Bounds on the magnetization curve of the mixed-spin (1/2, 1) Heisenberg antiferromagnet on a 1/5-depleted triangular lattice, J = (1, 1, 1/2, 1)

Spins 1/2 (A sites) and 1 (B sites) sit on an infinite triangular lattice with 1/5 of its sites removed. Its 2D cell has four sites (A1, A2, B1, B2), and B1(1,0) is B1 shifted by (1,0) cells. Each cell's nine bonds form four symmetry classes:
class 1, J₁ = 1: A1–B1, A1–B1(1,0), A2–B2, A2–B2(−1,0) (making chains)
class 2, J₂ = 1: A1–A2, A1–A2(1,0) (making chains)
class 3, J₃ = 1/2: B1–B2(0,−1) (making dimers)
class 4, J₄ = 1: A1–B2, A2–B1 (making dimers)
H = Σ J Sᵢ·Sⱼ − h Σ Sᶻᵢ counts each bond once, with ħ = 1. Bound the ground-state energy per site e at every h ≥ 0, and the field h* at which all spins become polarized.

Decimal bounds and ranges are rounded outwards (lower ends down, upper ends up). Gaps come from the rounded bounds.

Let c₁, c₂, c₃, c₄ be the mean of ⟨S·S⟩ over each class, and m that of ⟨Sᶻ⟩, which by site letter is m = (1/2)m(A) + (1/2)m(B). Then e = c₁ + (1/2)c₂ + (1/8)c₃ + (1/2)c₄ − hm. A piece with total spin T has Tᶻ ≤ T, so any rising line under its levels, plotted against T, is an operator inequality in Tᶻ. Averaged over the piece's symmetry copies, it holds for these means in any state. S₁, S₂, … are a piece's spins as listed, and a sum of spins shares its letter with its quantum number.

The bond A1–B1 has levels −1, 1/2 at T = 1/2, 3/2, so c₁ ≥ max[−1, (3/2)m(A) + (3/2)m(B) − 7/4].
The bond A1–A2 has levels −3/4, 1/4 at T = 0, 1, so c₂ ≥ max[−3/4, 2m(A) − 3/4].
The bond B1–B2(0,−1) has levels −2, −1, 1 at T = 0, 1, 2, so c₃ ≥ max[−2, 2m(B) − 2, 4m(B) − 3].
The bond A1–B2 likewise gives c₄ ≥ max[−1, (3/2)m(A) + (3/2)m(B) − 7/4].
(a) On the braced square {A1, B2, A2, A2(1,0)}, K = S₃+S₄ and T = S₁+S₂+K give S₁·S₂ + S₁·K + S₂·K = (1/2)T(T+1) − (1/2)K(K+1) − 11/8. Its lowest level for each T is −2, −1/2, 2 at T = 1/2, 3/2, 5/2, and Tᶻ averages to 3m(A) + m(B). So
  2c₁ + 2c₂ + c₄ ≥ max[−2, (9/2)m(A) + (3/2)m(B) − 11/4, (15/2)m(A) + (5/2)m(B) − 17/4].
(b) On the three-arm star {A1, B1, B2, B1(1,0)}, K = S₂+S₃+S₄ and T = S₁+K give S₁·K = (1/2)T(T+1) − (1/2)K(K+1) − 3/8. Its lowest level for each T is −1, −3/2, −2, 3/2 at T = 1/2, 3/2, 5/2, 7/2, and Tᶻ averages to m(A) + 3m(B). So
  2c₁ + c₄ ≥ max[−2, (7/2)m(A) + (21/2)m(B) − 43/4].
(c) On the triangle {A1, A2, B2}, T = S₁+S₂+S₃ gives S₁·S₂ + S₁·S₃ + S₂·S₃ = (1/2)T(T+1) − 7/4. Its lowest level for each T is −7/4, −3/4, 5/4 at T = 0, 1, 2, and Tᶻ averages to 2m(A) + m(B). So
  c₁ + c₂ + c₄ ≥ max[−7/4, 2m(A) + m(B) − 7/4, 4m(A) + 2m(B) − 11/4].

Minimizing e under these, with c₁ ≤ 1/2, c₂ ≤ 1/4, c₃ ≤ 1, c₄ ≤ 1/2, |m(A)| ≤ 1/2 and |m(B)| ≤ 1, gives a broken line:
h | optimal c₁, c₂, c₃, c₄ | optimal m(A), m(B) | e ≥
0 to 3/4 | −7/12, 0, −2, −5/6 | 1/6, 0 | −5/4 − (1/12)h
3/4 to 3/2 | −3/4, 0, −1, −1/2 | 0, 1/2 | −9/8 − (1/4)h
3/2 to 7/2 | −13/16, 0, −1/4, −3/8 | −1/16, 11/16 | −33/32 − (5/16)h
7/2 to 41/8 | −4/13, −7/52, 9/13, −4/13 | 1/26, 12/13 | −23/52 − (25/52)h
41/8 to 11/2 | 0, −5/12, 1, 1/3 | 1/6, 1 | 1/12 − (7/12)h
above 11/2 | 1/2, 1/4, 1, 1/2 | 1/2, 1 | 1 − (3/4)h
As e is concave in h, and its slope is at least −3/4, only the corners need proof, each by a positive combination of the inequalities. For example:
  h = 0: e = (1/8)c₃ + (1/4)(2c₁ + 2c₂ + c₄) + (1/4)(2c₁ + c₄) ≥ −1/4 − 1/2 − 1/2 = −5/4
  h = 7/2: e = (1/4)(2c₁ − 3m(A) − 3m(B)) + (1/8)(c₃ − 4m(B)) + (1/2)(c₁ + c₂ + c₄ − 2m(A) − m(B)) ≥ −7/8 − 3/8 − 7/8 = −17/8
  h = 11/2: e = (1/6)(2c₁ − 3m(A) − 3m(B)) + (1/8)(c₃ − 4m(B)) + (1/24)(4c₁ + 4c₂ + 2c₄ − 15m(A) − 5m(B)) + (1/24)(4c₁ + 2c₄ − 7m(A) − 21m(B)) + (1/3)(c₁ + c₂ + c₄ − 4m(A) − 2m(B)) ≥ −7/12 − 3/8 − 17/48 − 43/48 − 11/12 = −25/8

Trial states give upper bounds. In the cone state the spins have azimuth 0° at A1, 0° at A2, 180° at B1, 180° at B2, advancing by 0° and 180° per cell along the axes, and one polar angle θ. So e ≤ −(3/4) sin²θ + cos²θ − (3/4)h cos θ, which is least at cos θ = (3/14)h, up to 1.
State 1 has A1 down and the rest up: c₁ = 0, c₂ = −1/4, c₃ = 1, c₄ = 0 and m = 1/2, so e ≤ −(1/2)h.
State 2 has all spins up: c₁ = 1/2, c₂ = 1/4, c₃ = 1, c₄ = 1/2 and m = 3/4, so e ≤ 1 − (3/4)h.

The pieces are added one at a time below. Gaps are relative to 0.750, the size of the trial energy at h = 0. The last column is what the inequalities allow once e is at most the trial energy, before that is rounded.
h | e ≥ from bonds | with (a) | with (b) | with (c) | e ≤ | gap | m over its saturated value
0 | −2.125 | −1.375 | −1.250 | −1.250 | −0.750 (cone) | 67% | ≤ 0.53
1 | −2.250 | −1.500 | −1.375 | −1.375 | −0.830 (cone) | 73% | ≤ 0.68
2 | −2.500 | −1.778 | −1.681 | −1.657 | −1.071 (cone) | 78% | ≤ 0.79
3 | −2.750 | −2.084 | −2.042 | −1.969 | −1.500 (state 1) | 63% | 0.11 to 0.87
4 | −3.000 | −2.417 | −2.408 | −2.366 | −2.035 (cone) | 44% | 0.29 to 0.97
5 | −3.250 | −2.917 | −2.895 | −2.847 | −2.750 (state 2) | 13% | 0.55 to 1.00

Above h = 11/2 the lower bound equals the polarized state's energy, so h* ≤ 11/2. The cone is lower than that state up to h = 14/3. Small tilts εu, with u = −5, 5, 1, −1 on A1, A2, B1, B2, do better. As Σ(uᵢ − uⱼ)² is 144, 200, 4 and 32 by class, they change a cell's energy by ε²/2 times hΣSᵢuᵢ² − ΣJSᵢSⱼ(uᵢ − uⱼ)² = 27h − 140, which is negative for h < 140/27. So 5.185 ≤ h* ≤ 5.500.